Enclosing the natural occupation numbers of trimethylamine

Trimethylamine, C₃H₉N, has the SMILES CN(C)C, whose order numbers its heavy atoms. The conformer taken has these (x, y, z) in Å and their images under x → −x: C1 (1.20, 0.04, −0.69), N2 (0, 0.47, 0), C4 (0, 0.04, 1.39), H on C1 (1.20, 0.43, −1.72), H on C1 (2.09, 0.43, −0.18), H on C1 (1.30, −1.06, −0.75), H on C4 (0, −1.06, 1.50), H on C4 (0.89, 0.43, 1.90). Ĥ is the Coulomb Hamiltonian of 8 electrons (26 more are frozen) in 7 orbitals: 5a″² 6a″² 10a′² 11a′² of Hartree–Fock (RHF) in cc-pVDZ, and the span of their 3 most occupied MP2 natural virtuals. Its rounded integrals define a finite-basis problem, not the continuum one. Energies are in mEh, with totals counted from E(RHF) = −173.282 Eh. The Fock levels are 5a″ −512 (49% on H), 6a″ −499 (35% on H), 10a′ −496 (35% on H), 11a′ −349 (69% on N2), 12a′ 687 (44% on N2), 7a″ 688 (44% on N2) and 13a′ 870. Percentages are uncertified weights of orbitals on atoms (all H together) and, below, of vectors in excitations i → a of the RHF determinant (only the largest are listed).

ψ is the lowest of 254 ¹A′ states (in Cs), and n₁ ≥ … ≥ n₇ are the eigenvalues of its spin-summed one-electron density matrix. Given sharp floors L under its energy and β under the next level, bound them from the energies E and occupations of trial states φ: configuration interaction truncated by excitation rank. Bounds are rounded outwards. Widths are taken from the printed bounds; other table entries, intermediate steps and diagnostics use unrounded values.

As an exception, sums of occupations come from their rounded bounds. The margin (±) from Weyl's inequality is rounded up.

The second ¹A′ level (98% 11a′ → 12a′), rounded down, is β = 627. A verified Cholesky factorization of Ĥ − β plus a rank-one term proves that only ψ lies below it (this step needs the whole matrix, and is not timed below). A converged Temple bound gives L ≈ −19.690. By Eckart, the angle between φ and ψ has sin²θ ≤ (E − L)/(β − L). Half of any orbital's occupation is a probability, sin²α, and no measurement separates two states by more than their angle, so α moves by at most θ. By min–max this holds for each n_k.

CISD lies 0.24380 above L, so θ ≤ arcsin √(0.24380/646.690) ≈ 0.01942. Its n₅ = 0.00964 has α = 0.0695, so ψ's lies between 2 sin²(0.0695 − θ) and 2 sin²(0.0695 + θ), in [0.005, 0.016]. Its n₄ = 1.9888 has α = 1.4957, so ψ's lies between 2 sin²(1.4957 − θ) and 2 sin²(1.4957 + θ), in [1.982, 1.994]. Weyl's inequality with the trace distance gives only n₅ = 0.0096 ± 0.0389, which does not even prove it positive. The last column divides by the uncertified true n₅ = 0.00987.
φ | dimension | ms to find φ | E − L | θ ≤ | true θ (uncertified) | n₄ of φ | of ψ | n₅ of φ | of ψ | width/n₅
RHF | 1 | <0.1 | 19.7 | 0.176 | 0.10 | 2 | [1.939, 2] | 0 | [0, 0.061] | 6.2
CISD | 49 | 0.4 | 0.244 | 0.0195 | 0.0084 | 1.9888 | [1.982, 1.994] | 0.0096 | [0.005, 0.016] | 1.1
CISDT | 131 | 1 | 0.109 | 0.0130 | 0.0054 | 1.9887 | [1.9844, 1.9923] | 0.0097 | [0.0064, 0.0137] | 0.74
CISDTQ | 218 | 4 | 0.00285 | 0.00211 | 0.00076 | 1.9885 | [1.9878, 1.9892] | 0.0099 | [0.0092, 0.0105] | 0.13
CISDTQ5 | 248 | 3 | 3.35×10⁻⁵ | 0.000228 | 7.6×10⁻⁵ | 1.9885 | [1.98845, 1.98859] | 0.0099 | [0.00980, 0.00993] | 0.013

With CISDTQ5's θ ≤ 0.000228:
occupation | φ's natural orbital | in φ | α | in ψ
n₁ | 100% 5a″ | 1.99994 | 1.56524 | [1.999933, 1.999944]
n₂ | 100% 6a″ | 1.99591 | 1.52553 | [1.995864, 1.995947]
n₃ | 100% 10a′ | 1.99567 | 1.52425 | [1.995627, 1.995712]
n₄ | 100% 11a′ | 1.98852 | 1.49496 | [1.98845, 1.98859]
n₅ | 100% 13a′ | 0.00987 | 0.07029 | [0.00980, 0.00993]
n₆ | 100% 12a′ | 0.00514 | 0.05071 | [0.005092, 0.005185]
n₇ | 100% 7a″ | 0.00496 | 0.04984 | [0.004918, 0.005010]

The weak occupations, from n₅ on, add up to [0.01981, 0.02013], while 8 less the others gives [0.01980, 0.02013]. Provably none lies between 0.02 and 1.98, a common rule for choosing active orbitals. Lowering L by 0.1 would widen n₅ to [0.0066, 0.0137], by 1 to [0.001, 0.024] and by 10 to [0, 0.075].

Varying N2–C4 (moving its two sides rigidly), with new orbitals, CISDTQ5 gives:
N2–C4 | E − L | β − L | θ ≤ | n₄ of φ | of ψ | n₅ of φ | of ψ
1.45 Å | 3.35×10⁻⁵ | 647 | 0.000228 | 1.9885 (11a′) | [1.98845, 1.98859] | 0.0099 (13a′) | [0.00980, 0.00993]
1.70 Å | 0.000123 | 456 | 0.000519 | 1.9830 (11a′) | [1.98278, 1.98317] | 0.0166 (12a′) | [0.01638, 0.01677]
2.00 Å | 0.000361 | 275 | 0.00115 | 1.9438 (11a′) | [1.9430, 1.9446] | 0.0565 (12a′) | [0.0557, 0.0574]
2.30 Å | 0.000905 | 181 | 0.00224 | 1.8495 (11a′) | [1.8471, 1.8519] | 0.1509 (12a′) | [0.1485, 0.1533]

So n₅ rises at each step from 1.45 Å to 2.30 Å.